Error bounds on the C3–N7 spin correlation in 3-cyanofuran

3-Cyanofuran, C₅H₃NO, is the planar ring O–CH–C(CN)–CH–CH, numbered 1 to 5 in that order, with C6–N7 on C3. The ring atoms lie on a circle in the yz plane, with z pointing from its centre to O1 and numbers increasing from +z towards +y, and outside bonds are radial. It has O1–C2 = 1.33, C2–C3 = 1.38, C3–C4 = 1.44, C4–C5 = 1.37, C5–O1 = 1.35, C3–C6 = 1.42, C6–N7 = 1.16 and C–H = 1.09 Å. Ĥ is the Coulomb Hamiltonian of 8 π electrons (40 more are frozen) in 7 orbitals: π₁² π₂² π₃² π₄² of Hartree–Fock (RHF) in cc-pVDZ, and the 3 virtual π combinations closest to the STO-3G space. Its rounded integrals define a finite-basis problem, not the continuum one. Energies are in mEh, with totals counted from E(RHF) = −320.377 Eh. The Fock levels are π₁ −676 (61% on O1), π₂ −514 (40% on C6), π₃ −408 (34% on C4), π₄ −346 (32% each on C2 and C5), π₅ 191 (43% on C2), π₆ 261 and π₇ 426 (35% on C6). Percentages are uncertified weights of orbitals on atoms and, below, of vectors in excitations i → a of the RHF determinant (only the largest are listed).

ψ is the lowest of 490 ¹A′ states (in Cs), and A is the C3–N7 spin correlation, the scalar product of the π spins on the two atoms. Operators are projected on these states. Atomic orbitals are the valence STO-3G functions, projected on the active orbitals and Löwdin-orthogonalized. Enclose ⟨A⟩ in ψ from the means E, a and standard deviations σ, Δ of Ĥ, A in trial states φ: configuration interaction truncated by excitation rank. A sharp floor under the second level may be used. Bounds are rounded outwards. Widths are taken from the printed bounds; other table entries, intermediate steps and diagnostics use unrounded values.

As an exception, ratios quoted in the text come from the printed numbers. Bounds on sin θ are rounded up, and the worst-case cos θ down.

On the ¹A′ states, verified factorizations give A₋ = −0.75 ≤ A ≤ A₊ = 0.25. The determinant's Δ² = 0.217² is 14% π₂² → π₇², 10% π₃ π₄ → π₇² and 9.4% π₂ π₃ → π₅ π₇, and its σ² = 255² is 7.4% π₄² → π₅², 6.9% π₂ π₃ → π₅ π₇ and 6.7% π₂² → π₇². The second ¹A′ level (30% π₃ → π₅), rounded down, is β = 227. A verified Cholesky factorization of Ĥ − β plus a rank-one term proves that only ψ lies below it (this step needs the whole matrix, and is not timed below).

Write ψ = φ cos θ + χ sin θ, with χ ⊥ φ. Any admixture of levels above β adds to the spread of φ's energy, so (Temple, Eckart) tan θ ≤ σ/(β − E), which for CISD is 80.18/(227 + 71.3): at worst, sin θ = 0.260 and cos θ = 0.9656. If B ⪰ 0 has mean b in φ, Cauchy–Schwarz gives ⟨B⟩ ≥ ⟨ψ|B|φ⟩²/b ≥ (b cos θ − Δ sin θ)²/b for a positive bracket (Weinhold). Here a = 0.015 and Δ = 0.2508. For B = A + 0.75 the bracket is 0.765×0.9656 − 0.2508×0.260 = 0.673, so ⟨A⟩ ≥ −0.75 + 0.673²/0.765 ≈ −0.16. For B = 0.25 − A the bracket is 0.235×0.9656 − 0.2508×0.260 = 0.162, so ⟨A⟩ ≤ 0.25 − 0.162²/0.235 ≈ 0.14.

The same steps for each trial state, with the milliseconds taken to find it, give:
φ | dimension | ms | E | σ | a | Δ | sin θ ≤ | lower | upper
RHF | 1 | <0.1 | 0.0 | 255 | −0.003 | 0.217 | 0.747 | −0.61 | A₊
CISD | 91 | 0.8 | −71.3 | 80.2 | 0.015 | 0.251 | 0.260 | −0.16 | 0.14
CISDT | 255 | 5 | −71.6 | 77.4 | 0.015 | 0.252 | 0.251 | −0.16 | 0.14
CISDTQ | 420 | 12 | −75.2 | 12.4 | 0.017 | 0.258 | 0.0409 | −0.006 | 0.038
CISDTQ5 | 480 | 18 | −75.3 | 10.9 | 0.017 | 0.258 | 0.0359 | −0.003 | 0.036

The sign of ⟨A⟩ is left open. The width at CISDTQ5 is 192% of 0.0203, the distance from RHF's −0.0033 to the uncertified true 0.0170.

Diagonalization (uncertified) gives E₀ = −75.30 and ⟨A⟩ = 0.0170, and locates the slack. For some of the trial states, the table compares the bound on sin θ that an exact E₀ would allow with the true value, and then shows what the error χ is made of and how much it changes ⟨A⟩:
φ | E − E₀ | Eckart's √((E − E₀)/(β − E₀)) | true sin θ | χ | cosine of χ and (A − a)φ | linear term, sin 2θ ⟨χ, Aφ⟩ | ⟨A⟩ − a
CISD | 4.1 | 0.12 | 0.054 | 77% quadruples | 0.082 | 0.0022 | 0.0024
CISDT | 3.7 | 0.12 | 0.051 | 90% quadruples | 0.086 | 0.0022 | 0.0023
CISDTQ | 0.062 | 0.015 | 0.0051 | 67% 6-fold excitations | 0.0071 | 1.9×10⁻⁵ | 1.8×10⁻⁵
CISDTQ5 | 0.045 | 0.013 | 0.0043 | 97% 6-fold excitations | 0.016 | 3.6×10⁻⁵ | 3.6×10⁻⁵

At CISDT, the bound on sin θ is 4.9 times the truth: it allows for an error only 302 above E₀, while the root-mean-square excitation is 1530. For CISDT, (A − a)φ is 95% doubles and χ mainly quadruples, and taking the two as parallel overstates the linear term 12-fold.

With CISDTQ5's sin θ ≤ 0.0359, the same quantity at some other places is bounded too:
place | range | RHF | a | Δ | lower | upper
O1–C2 | [−0.75, 0.25] | −0.082 | −0.088 | 0.259 | −0.108 | −0.069
C2–C3 | [−0.75, 0.25] | −0.229 | −0.322 | 0.384 | −0.350 | −0.294
C3–C4 | [−0.75, 0.25] | −0.081 | −0.113 | 0.347 | −0.139 | −0.088
C4–C5 | [−0.75, 0.25] | −0.265 | −0.367 | 0.383 | −0.395 | −0.339
C5–O1 | [−0.75, 0.25] | −0.064 | −0.071 | 0.245 | −0.090 | −0.053
C3–C6 | [−0.75, 0.25] | −0.031 | −0.045 | 0.309 | −0.069 | −0.023
C6–N7 | [−0.75, 0.25] | −0.339 | −0.455 | 0.368 | −0.482 | −0.428

This proves the order C6–N7 < {C4–C5, C2–C3} < {C3–C4, O1–C2, C5–O1, C3–C6} < C3–N7.